Bosons with frustrated hopping on the pyrochlore lattice at filling 1/2

Each site of the infinite pyrochlore lattice (corner-sharing tetrahedra) holds any number of bosons, n = b†b. A site has 6 neighbours.
H = Σ_⟨ij⟩ K_ij + Σ u_i, with K_ij = b_i†b_j + h.c. and u = 8n(n − 1).
Bound e, the lowest energy per site at mean density ⟨n⟩ = 1/2.

Bounds and percentage ranges are rounded outwards (lower ends down, upper ends up). Gaps and other percentages come from the printed numbers.

Anderson's bound writes H as a sum of overlapping cluster Hamiltonians h, each at least its lowest level. A chemical potential handles the density: replacing u by v = u + 0.5n shifts e by 0.25. Each h conserves N = Σ n, so small N can be diagonalized (levels at or near the minimum are rounded down, to certified floors). For the tail of large N, h is bounded by a sum of one-site floors, since ±K_ij ≤ n_i + n_j.
A bond has h = K₁₂ + (1/6)(v₁ + v₂). On |0, 2⟩, |1, 1⟩, |2, 0⟩ it is [17/6, √2, 0; √2, 1/6, √2; 0, √2, 17/6]. For N = 0…2 the lowest levels are 0, −0.9167, −0.904. For whole n the floor is (4/3)n² − 2.25n ≥ 2n − 19/6 on each end, so h ≥ 2N − 19/3, which is at least −0.3334 from N = 3 on. So e ≥ −0.25 + 3 × (−0.9167) ≥ −3.001.

Trial states bound e from above. The best Gutzwiller product of one-site states that was found has probabilities P(0), P(1), … ≈ 0.504, 0.492, 0.004, <0.001, … with |⟨b⟩| = 0.56; its phases are optimized over a 4-site cell. From its unrounded amplitudes, on-site energy 0.066 and hopping −0.631 give e ≤ −0.565. Products of clusters of 2 sites, holding 1/6 of the bonds, give −0.616. Those of 3 sites, holding 1/3 of the bonds, give −0.631. Those of 4 sites, holding 1/2 of the bonds, give −0.647.

In the table, a cluster's bonds first have equal weights within a class, each with its share of its ends. Then each u, n and bond gets its own weight. The chemical potential is optimized for every entry. Sectors up to the listed N are certified one by one. A 4-clique is four mutually bonded sites. Gaps from the reweighted bounds to −0.647 are relative to T = 0.702, the size of the hopping energy in the cluster product.
clusters | sites | N ≤ | states in the largest sector | e ≥ (equal) | e ≥ (reweighted) | gap | seconds
bonds | 2 | 24 | 25 | −3.001 | −3.001 | 335% | 0.2
pairs of adjacent bonds | 3 | 5 | 21 | −2.513 | −2.512 | 266% | 0.2
triangles | 3 | 5 | 21 | −1.151 | −1.151 | 72% | 0.09
4-cliques | 4 | 6 | 84 | −1.001 | −1.001 | 50% | 0.1

At the optimum the 4-site cluster has N = 2, and P(n) ≈ 0.500, 0.500, <0.001, …, against 0.504, 0.493, 0.003, <0.001, … in the cluster product. Thus −1.001 ≤ e ≤ −0.647, and the Gutzwiller bound is too high by 11% to 63% of T.

With the hopping scaled by s, using reweighted 4-cliques:
s | e ≥ | Gutzwiller e ≤ | its largest |⟨b⟩|
1/4 | −0.251 | −0.128 | 0.52
1/2 | −0.501 | −0.266 | 0.53
3/4 | −0.751 | −0.411 | 0.55
5/4 | −1.251 | −0.726 | 0.58
3/2 | −1.501 | −0.896 | 0.59
2 | −2.001 | −1.257 | 0.61
As e is concave in s, the true hopping energy at s = 1 is at least (−2.001 + 0.647)/1 = −1.354 and at most (−0.647 + 0.251)/0.75 = −0.528.